Is there a complete gap above band 1 of a square lattice with plane group p4?

An atom in the infinite continuum has H = −∇² + V with

V = 0.5 (cos x + cos y) − 0.2 [cos(2x + y) + cos(x − 2y)].

Lengths are in units of a/2π and energies of (2πħ/a)²/2m, for a square of side a. Reciprocal vectors G = (h, j) have integer entries, and |G|² = h² + j². Bound Δ = min E₂(k) − max E₁(k), over the whole Brillouin zone of the primitive cell.

Bounds are rounded outwards (lower ones down, upper ones up), and squared distances are rounded up. Percentages and bounds on Δ come from the printed numbers, unless marked “before rounding” or “by slope”.

Term by term V ≥ −(0.5×2 + 0.2×2) = −1.4, and subdividing the cell proves V ≥ v = −0.814. Treated as separate oscillators (uncertified), the wells give no gap above band 1, to the digits shown.

well at (in units of π) | per primitive cell | V | curvatures κ | quanta √(2κ) | lowest level
(0.88, 0.58) | 4 | −0.813 | 0.718, 1.00 | 1.20, 1.41 | 0.492
(0, 0) | 1 | 0.600 | 0.500, 0.500 | 1.00, 1.00 | 1.600

Symmetry and time reversal leave 1/4 of the zone, a triangle with corners Γ = (0, 0), M = (1/2, 1/2) and M′ = (1/2, −1/2), where |k|² ≤ 1/2. Plane waves up to a cutoff give upper bounds. On the rest H(k) ≥ d(G) = (|G| − |k|max)² − 0.814. If every d exceeds 0.9, subtracting Σ V|G⟩⟨G|V/(d − 0.9) over them (Schur) gives a lower matrix, whose levels below 0.9 are lower bounds at every k. Where a coarse search puts the edges, the two matrices give:

G² up to | waves | least d | E₁ at M | E₂ at X = (1/2, 0)
2 | 9 | (√4 − 0.707)² − 0.814 ≈ 0.86 | ≤ −0.018, no lower bound | ≤ 0.359, no lower bound
5 | 21 | (√8 − 0.707)² − 0.814 ≈ 3.7 | [−0.0395, −0.0361] | [0.3241, 0.3270]
13 | 45 | (√16 − 0.707)² − 0.814 ≈ 10.0 | [−0.037942, −0.037923] | [0.325567, 0.325588]

With 45 waves, the symmetry points and corners show that Δ ≤ 0.326 + 0.038 = 0.364:

k | levels for V = 0 | E₁ | E₂
Γ | 0, 1 (×4) | [−0.225, −0.224] | [0.813, 0.814]
X = (1/2, 0) | 1/4 (×2) | [−0.133, −0.132] | [0.325, 0.326]
M | 1/2 (×4) | [−0.038, −0.037] | [0.403, 0.404]

In between, use that H(k) − |k|² is affine in k. Cut the domain into six cells and freeze the lowest state of each centre. Its energy is at least E₁ and convex in k, so the corners prove E₁ ≤ 0.024:

corners | top Ritz value there
Γ, (1/4, 1/4), (1/2, 0) | −0.190, −0.134, −0.051
Γ, (1/2, 0), (1/4, −1/4) | −0.190, −0.051, −0.134
(1/4, −1/4), (1/2, −1/4), M′ | −0.099, −0.071, 0.024
(1/4, −1/4), (1/2, 0), (1/2, −1/4) | −0.102, −0.107, −0.074
(1/4, 1/4), (1/2, 1/4), (1/2, 0) | −0.102, −0.074, −0.107
(1/4, 1/4), M, (1/2, 1/4) | −0.099, 0.024, −0.071

For E₂, cut the domain afresh, and in each cell add to the lower matrix a large multiple of the projector on the centre's lowest state. That has rank one, so the least eigenvalue μ is still at most E₂. For any point c, μ − |k − c|² is concave in k, so its least value at the corners bounds the whole cell. With rounded entries this gives E₂ ≥ 0.248:

corners | μ there | c | squared distance to c | least difference
Γ, (1/4, 0), (1/4, −1/4) | 0.801, 0.492, 0.519 | (0.25, −0.07) | 0.068, 0.005, 0.033 | 0.486
Γ, (1/4, 1/4), (1/4, 0) | 0.801, 0.519, 0.492 | (0.25, 0.07) | 0.068, 0.033, 0.005 | 0.486
(1/4, −1/4), (1/2, 0), M′ | 0.488, 0.310, 0.316 | (0.5, −0.24) | 0.063, 0.058, 0.068 | 0.248
(1/4, 0), (1/4, 1/4), (1/2, 0) | 0.489, 0.504, 0.279 | (1/2, 0) | 0.063, 0.125, 0 | 0.279
(1/4, 0), (1/2, 0), (1/4, −1/4) | 0.489, 0.280, 0.504 | (1/2, 0) | 0.063, 0, 0.125 | 0.280
(1/4, 1/4), M, (1/2, 0) | 0.489, 0.316, 0.310 | (0.5, 0.24) | 0.063, 0.068, 0.058 | 0.248

Conversely, E₁ ≥ −0.037942 at M′ and E₂ ≤ 0.325588 at X = (1/2, 0), so Δ ≤ 0.363530. The slack is the distance to that, as a share of its size. Now bisect the worst cell repeatedly, each half keeping its parent's bound if that is better. Here the corner values and distances aren't rounded. For comparison, the last column uses only that √(E + 0.814) has slope at most 1 in k, with at least as many cells.

cells | max E₁ ≤ | min E₂ ≥ | Δ ≥ | slack | time | Δ ≥, by slope
1 + 1 | 0.164 | −0.008 | −0.172 | 147% | 7 ms | −1.447
6 + 6 | 0.024 | 0.250 | 0.226 | 38% | 48 ms | −0.343
24 + 24 | −0.0377 | 0.3233 | 0.3610 | 0.70% | 0.2 s | 0.032
100 + 100 | −0.037923 | 0.325567 | 0.363490 | 0.011% | 0.8 s | 0.259

So 0.363490 ≤ Δ ≤ 0.363530, and the gap is complete. Before rounding, the cutoff's uncertainty in the two levels behind the upper bound makes up nearly all of this interval. Discarding the cells whose bounds rule them out puts the maximum within 0.0079 of M′ and the minimum within 0.023 of X = (1/2, 0), up to symmetry, so the gap is indirect.

The same proof at other depths gives:

V scaled by | max E₁ | min E₂ | Δ
0.25 | [0.372, 0.373] | [0.301, 0.302] | [−0.072, −0.070]
0.5 | [0.239, 0.240] | [0.329, 0.332] | [0.089, 0.093]
0.75 | [0.102, 0.103] | [0.337, 0.339] | [0.234, 0.237]
1 | [−0.037942, −0.037923] | [0.325567, 0.325588] | [0.363490, 0.363530]

The gap opens between 0.25 and 0.5 times this depth.